From DQG towards DQG+T1+T2, one inequality at a time: H₂BF⁺ with B–H at 1.9 Å, (7e, 7o)

The model geometry is planar C2v, with these bond lengths in Å: B–F 1.24; each B–H 1.29. Angle: H1–B–H2 90°. From there B–H1 and B–H2 are set to 1.9 Å, the pieces moving rigidly. H is the Coulomb Hamiltonian of 7 electrons in the 7 natural orbitals of a ²B₂ CASSCF/cc-pVDZ solution, with 4 inner orbitals (4 a₁) kept full. This finite model is defined by its integrals in double precision, and its lower bounds say nothing about the continuum.

Orbitals (C2v labels; main atomic weights; outer means beyond the valence shells):
1 (b₂): F 2p
2 (b₁): F 2pπ
3 (a₁): σ(B–H); B 2s 41%, H 1s 36%
4 (b₂): σ(B–H); H 1s 83%, B 2p 14%
5 (a₁): σ*(B–H); H 1s 62%, B 2s 27%
6 (b₁), 7 (b₂): partly outer F p

The determinant Φ with occupations |2221000⟩ and unpaired spins up lies at −124.7843 hartree. E is H's lowest doublet eigenvalue, in millihartree (mEh) from there, and −E will be called the correlation energy. Starting from the DQG lower bound, how much does each short violated inequality of type T1 or T2 buy?

Energy bounds are rounded outwards (lower ones down, upper ones up). The gaps and percentages that follow come from the printed numbers.

⟨H⟩ is linear in the one- and two-electron density matrices (the moments), so its minimum under conditions that every state obeys is a lower bound, here certified in interval arithmetic. The minimizing moments are called the optimum. With annihilators a, occupations n = a†a and their total N, ⟨B†B⟩ ≥ 0 for any linear combination B of monomials aa (D), a†a† (Q) or a†a (G). For aaa (T1) or a†aa (T2), the three-electron terms cancel in ⟨B†B + BB†⟩ ≥ 0. With S_z = S = 1/2, the sum rules are ⟨X(N↑ − 4)⟩ = ⟨X(N↓ − 3)⟩ = ⟨XS₊⟩ = 0 for X = 1 or a†a.

Full CI (208 ²B₂ functions) gives a state Ψ with the leading weights |2221000⟩ 0.884, |2211100⟩ 0.067, |2201200⟩ 0.028, |1121011⟩ 0.0081, |2021020⟩ 0.0049, |0221002⟩ 0.0041 and occupations 1.980, 1.979, 1.874, 1.000, 0.126, 0.021, 0.020. Ψ proves E ≤ −109.3314 and is numerically exact, so a lower bound's gap to that is its own slack. DQG gives E ≥ −112.74, a gap of 3.1% of the correlation energy, and DQG+T1+T2 gives E ≥ −109.4921 (0.15%, in 2.4 s). Each step below finds a few monomials that expose a violation in the last optimum, imposes the condition on all their combinations (a small block of its matrix), and minimizes again. Progress is given as a share of the way from DQG to DQG+T1+T2. Moments are uncertified, and those of the DQG optimum include the occupations 1.977, 1.976, 1.872, 1.002, 0.128, 0.023, 0.022.

Step 1. The optimum violates T1 on orbitals 3, 4 [σ(B–H)], 5 [σ*(B–H)] and 7 [partly outer F p]. Take B₁ = a₇↑a₅↑a₄↓ and B₂ = a₇↑a₄↑a₃↓ (braces are anticommutators).
rounded mean of | Ψ | DQG
{B₁†, B₁} = n₄↓n₅↑n₇↑ + (1−n₄↓)(1−n₅↑)(1−n₇↑) = 1 − n₄↓ − n₅↑ − n₇↑ + n₄↓n₅↑ + n₄↓n₇↑ + n₅↑n₇↑ | 0.9047 | 0.9113
{B₂†, B₂} = n₃↓n₄↑n₇↑ + (1−n₃↓)(1−n₄↑)(1−n₇↑) | 0.0538 | 0.0415
{B₁†, B₂} = [n₇↑ + (1−n₇↑)]a†₄↓a†₅↑a₄↑a₃↓ = a†₄↓a†₅↑a₄↑a₃↓ | 0.2019 | 0.2004
In the last column the cross term's size exceeds the Cauchy–Schwarz limit √(0.9113×0.0415) = 0.1945. For B = B₁ − 4B₂, ⟨B†B + BB†⟩ = 0.9113 + 16×0.0415 − 8×0.2004 = −0.0279, against 0.1503 in Ψ. Then E ≥ −112.73, up by 0.01, and 0.3% of the way.

Step 2. The optimum violates T2 on orbitals 1 [F 2p], 4 [σ(B–H)] and 7 [partly outer F p]. Take B₁ = a†₁↓a₄↑a₁↑ and B₂ = a†₇↓a₇↑a₄↑.
rounded mean of | Ψ | after step 1
{B₁†, B₁} = n₁↑(1−n₁↓)n₄↑ + (1−n₁↑)n₁↓(1−n₄↑) = n₁↓ − n₁↑n₁↓ + n₁↑n₄↑ − n₁↓n₄↑ | 0.0052 | 0.0079
{B₂†, B₂} = n₄↑n₇↑(1−n₇↓) + (1−n₄↑)(1−n₇↑)n₇↓ | 0.0051 | −0.0002
{B₁†, B₂} = −[n₄↑ + (1−n₄↑)]a†₁↑a†₇↓a₇↑a₁↓ = −a†₁↑a†₇↓a₇↑a₁↓ | 0.0043 | 0.0042
The last column's −0.0002 for B₂ is already impossible, and the cross term makes it worse. For B = B₁ − 2B₂, ⟨B†B + BB†⟩ = 0.0079 − 4×0.0002 − 4×0.0042 = −0.0097, against 0.0084 in Ψ. Then E ≥ −112.71, up by 0.02, and 0.9% of the way.

Step 3. The optimum violates T2 on orbitals 2 [F 2pπ], 5 [σ*(B–H)] and 6 [partly outer F p]. Take B₁ = a†₅↓a₆↑a₂↓ and B₂ = a†₅↓a₆↓a₂↑.
rounded mean of | Ψ | after step 2
{B₁†, B₁} = n₂↓(1−n₅↓)n₆↑ + (1−n₂↓)n₅↓(1−n₆↑) = n₅↓ − n₂↓n₅↓ + n₂↓n₆↑ − n₅↓n₆↑ | 0.0049 | 0.0078
{B₂†, B₂} = n₂↑(1−n₅↓)n₆↓ + (1−n₂↑)n₅↓(1−n₆↓) | 0.0049 | 0.0001
{B₁†, B₂} = [(1−n₅↓) + n₅↓]a†₂↓a†₆↑a₆↓a₂↑ = a†₂↓a†₆↑a₆↓a₂↑ | −0.0047 | −0.0044
In the last column the cross term's size exceeds the Cauchy–Schwarz limit √(0.0078×0.0001) = 0.0009. For B = B₁ + 2B₂, ⟨B†B + BB†⟩ = 0.0078 + 4×0.0001 − 4×0.0044 = −0.0094, against 0.0057 in Ψ. Then E ≥ −112.71, with no visible gain.

Step 4. The optimum violates T2 on orbitals 1 [F 2p], 5 [σ*(B–H)] and 7 [partly outer F p]. For B = a†₅↑a₇↓a₁↓, {B†, B} = n₁↓(1−n₅↑)n₇↓ + (1−n₁↓)n₅↑(1−n₇↓) = n₅↑ − n₁↓n₅↑ + n₁↓n₇↓ − n₅↑n₇↓ has the mean 0.0003 in Ψ, but −0.0018 in that optimum. Then E ≥ −112.70, up by 0.01, and 1.2% of the way.

Step 5. The optimum violates T2 on orbitals 2 [F 2pπ], 3 [σ(B–H)], 5 [σ*(B–H)] and 6 [partly outer F p]. Take B₁ = a†₅↓a₆↑a₃↑ and B₂ = a†₆↓a₆↑a₂↑.
rounded mean of | Ψ | after step 4
{B₁†, B₁} = n₃↑(1−n₅↓)n₆↑ + (1−n₃↑)n₅↓(1−n₆↑) = n₅↓ − n₃↑n₅↓ + n₃↑n₆↑ − n₅↓n₆↑ | 0.0385 | 0.0324
{B₂†, B₂} = n₂↑n₆↑(1−n₆↓) + (1−n₂↑)(1−n₆↑)n₆↓ | 0.0003 | −0.0004
{B₁†, B₂} = −[n₆↑ + (1−n₆↑)]a†₃↑a†₆↓a₅↓a₂↑ = −a†₃↑a†₆↓a₅↓a₂↑ | 0.0016 | 0.0071
The last column's −0.0004 for B₂ is already impossible, and the cross term makes it worse. For B = B₁ − 3B₂, ⟨B†B + BB†⟩ = 0.0324 − 9×0.0004 − 6×0.0071 = −0.0138, against 0.0316 in Ψ. Then E ≥ −112.60, up by 0.10, and 4.3% of the way.

Step 6. The optimum violates T2 on orbitals 1 [F 2p], 2 [F 2pπ] and 6, 7 [partly outer F p]. Take B₁ = a†₁↑a₂↓a₂↑ and B₂ = a†₇↑a₆↓a₂↑.
rounded mean of | Ψ | after step 5
{B₁†, B₁} = (1−n₁↑)n₂↑n₂↓ + n₁↑(1−n₂↑)(1−n₂↓) = n₁↑ − n₁↑n₂↑ − n₁↑n₂↓ + n₂↑n₂↓ | 0.0106 | 0.0121
{B₂†, B₂} = n₂↑n₆↓(1−n₇↑) + (1−n₂↑)(1−n₆↓)n₇↑ | 0.0040 | 0.0016
{B₁†, B₂} = [n₂↑ + (1−n₂↑)]a†₂↓a†₇↑a₆↓a₁↑ = a†₂↓a†₇↑a₆↓a₁↑ | −0.0062 | −0.0066
In the last column the cross term's size exceeds the Cauchy–Schwarz limit √(0.0121×0.0016) = 0.0044. For B = B₁ + 2B₂, ⟨B†B + BB†⟩ = 0.0121 + 4×0.0016 − 4×0.0066 = −0.0079, against 0.0018 in Ψ. Then E ≥ −112.54, up by 0.06, and 6.2% of the way.

Step 7. The optimum violates T2 on orbitals 2 [F 2pπ], 4 [σ(B–H)] and 6 [partly outer F p]. Take B₁ = a†₂↓a₄↑a₂↑ and B₂ = a†₆↓a₆↑a₄↑.
rounded mean of | Ψ | after step 6
{B₁†, B₁} = n₂↑(1−n₂↓)n₄↑ + (1−n₂↑)n₂↓(1−n₄↑) = n₂↓ − n₂↑n₂↓ + n₂↑n₄↑ − n₂↓n₄↑ | 0.0049 | 0.0097
{B₂†, B₂} = n₄↑n₆↑(1−n₆↓) + (1−n₄↑)(1−n₆↑)n₆↓ | 0.0050 | −0.0002
{B₁†, B₂} = −[n₄↑ + (1−n₄↑)]a†₂↑a†₆↓a₆↑a₂↓ = −a†₂↑a†₆↓a₆↑a₂↓ | 0.0047 | 0.0046
The last column's −0.0002 for B₂ is already impossible, and the cross term makes it worse. For B = B₁ − 2B₂, ⟨B†B + BB†⟩ = 0.0097 − 4×0.0002 − 4×0.0046 = −0.0095, against 0.0061 in Ψ. Then E ≥ −112.53, up by 0.01, and 6.5% of the way.

Step 8. The optimum violates T1 on orbitals 1 [F 2p], 4 [σ(B–H)] and 7 [partly outer F p]. Take B₁ = a₇↑a₄↓a₁↑ and B₂ = a₇↑a₄↓a₄↑.
rounded mean of | Ψ | after step 7
{B₁†, B₁} = n₁↑n₄↓n₇↑ + (1−n₁↑)(1−n₄↓)(1−n₇↑) = 1 − n₁↑ − n₄↓ − n₇↑ + n₁↑n₄↓ + n₁↑n₇↑ + n₄↓n₇↑ | 0.0003 | 0.0013
{B₂†, B₂} = n₄↑n₄↓n₇↑ + (1−n₄↑)(1−n₄↓)(1−n₇↑) | 0.0006 | −0.0001
{B₁†, B₂} = [n₄↓n₇↑ − (1−n₄↓)(1−n₇↑)]a†₁↑a₄↑ = −(1 − n₄↓ − n₇↑)a†₁↑a₄↑ | −0.0002 | −0.0022
The last column's −0.0001 for B₂ is already impossible, and the cross term makes it worse. For B = B₁ + B₂, ⟨B†B + BB†⟩ = 0.0013 − 0.0001 − 2×0.0022 = −0.0032, against 0.0005 in Ψ. Then E ≥ −112.52, up by 0.01, and 6.8% of the way.

Some later steps, taken in the same way:
step | type | the block's lowest eigenvalue | E ≥ | of the way | gap over −E
10 | T1 | −0.0015 | −112.51 | 7.1% | 2.9%
15 | T1 | −0.0013 | −112.43 | 9.5% | 2.8%
20 | T1 | −0.0011 | −112.36 | 12% | 2.8%
30 | T1 | −0.00066 | −112.26 | 15% | 2.7%
40 | T1 | −0.00047 | −112.10 | 20% | 2.5%

At step 10, withdrawing the block of step 1, 2, 3, 4, 5, 6, 7 or 8 would cost under 0.01, 0.01, 0.01, under 0.01, 0.12, 0.06, 0.01 or 0.01 mEh. After step 40, the whole matrices still have an eigenvalue of −0.0029 in T1 and −0.0066 in T2.